Driven two-mode Jaynes–Cummings model: third level of a sector

A doublet (σz = ±1, σ₊ = σ₋† = |↑⟩⟨↓|) couples to untruncated oscillators a and b. In units of a's quantum,
H = a†a + 2b†b + 0.1σz + 0.25(abσ₊ + a†b†σ₋) + 0.25(σ₊ + σ₋).
Enclose the third-lowest eigenvalue E among the states that H connects to |0,0,↓⟩ (no quanta in a, none in b).

Bounds are rounded outwards (lower ones down, upper ones up). Gaps and percentage errors come from the printed numbers.

abσ₊ annihilates |0,0,↓⟩, and σ₊ and a†b†σ₋ alternately generate |0,0,↓⟩, |0,0,↑⟩, |1,1,↓⟩, |1,1,↑⟩, |2,2,↓⟩, …. In this chain d(n) = ⟨n|H|n⟩ and β(n) = ⟨n−1|H|n⟩², counting sites from 0.
|j,j,↓⟩: d(2j) = j + 2j − 0.1 = 3j − 0.1, β(2j) = 0.0625j².
|j,j,↑⟩: d(2j+1) = j + 2j + 0.1 = 3j + 0.1, β(2j+1) = 0.0625.
Thus d = −0.1, 0.1, 2.9, 3.1, 5.9, 6.1, 8.9, 9.1, … and β = 0, 0.0625, 0.0625, 0.0625, 0.25, 0.0625, 0.5625, 0.0625, ….

For any weight q > 0, a link can lower the energy by at most qψ(n)² + (β/q)ψ(n−1)², by a completed square. So H ≥ diag R, with R(n) = d(n) − q(n) − β(n+1)/q(n+1) and q(0) = 0. For the tail, q(2j) = 1.25j and q(2j+1) = 0.25 give
R(2j) = 3j − 0.1 − 1.25j − 0.25 = 1.75j − 0.35,
R(2j+1) = 3j + 0.1 − 0.25 − 0.05(j+1) = 2.95j − 0.2.
Beyond site 5, R(n) ≥ R(6) = 4.9 ≥ x = 2.717, so there the pivots of H − x, eliminated inwards by p(n) = d(n) − x − β(n+1)/p(n+1), are at least q(n). From q(6) = 3.75, rounding down:
p(5): 3.383 − 0.5625/3.75 → 3.233
p(4): 3.183 − 0.0625/3.233 → 3.163
p(3): 0.383 − 0.25/3.163 → 0.303
p(2): 0.183 − 0.0625/0.303 → −0.024
p(1): −2.617 + 0.0625/0.024 → −0.013
p(0): −2.817 + 0.0625/0.013 → 1.99
With two negative pivots, Sylvester's law of inertia allows at most two levels below x, so E ≥ 2.717.

Cutting the chain after site 5 can only raise each level (Ritz). At x = 2.719, rounding up:
p(5): 3.381 → 3.381
p(4): 3.181 − 0.0625/3.381 → 3.163
p(3): 0.381 − 0.25/3.163 → 0.302
p(2): 0.181 − 0.0625/0.302 → −0.025
p(1): −2.619 + 0.0625/0.025 → −0.119
p(0): −2.819 + 0.0625/0.119 → −2.293
Three are negative, so E < 2.719.

Likewise, with more digits and enough sites to converge, for levels 1 to 4:
level | uncoupled | lower | upper
1 | −0.1 | −0.2757 | −0.2756
2 | 0.1 | 0.2531 | 0.2532
3 | 2.9 | 2.7178 | 2.7179
4 | 3.1 | 3.2167 | 3.2168
Levels 3 and 4 stay at least 0.498 apart.

Levels 2 to 4 have the mean spacing D ≈ 1.48. Each row is a separate certificate, whose pivots keep more digits than the worked ones.
last site kept | lower (pivots) | upper (chain cut there) | gap/D | time
2 | 2.67 | 2.93 | 0.18 | 3 ms
3 | 2.709 | 2.747 | 0.026 | 3 ms
4 | 2.7153 | 2.7181 | 0.0019 | 3 ms
5 | 2.7178677 | 2.7178764 | 5.9e-6 | 3 ms
6 | 2.71787102 | 2.71787125 | 1.6e-7 | 3 ms
7 | 2.7178712388 | 2.7178712391 | 2.0e-10 | 3 ms

The uncertified eigenvector's largest weights are 59% on |1,1,↓⟩ and 40% on |1,1,↑⟩, with ⟨a†a⟩ ≈ 1.00, ⟨b†b⟩ ≈ 1.00 and ⟨σz⟩ ≈ −0.192. Second-order perturbation theory about site 2 gives 2.9 + 0.0625/2.8 − 0.0625/0.2 ≈ 2.610, which is too low by 7.3% of D.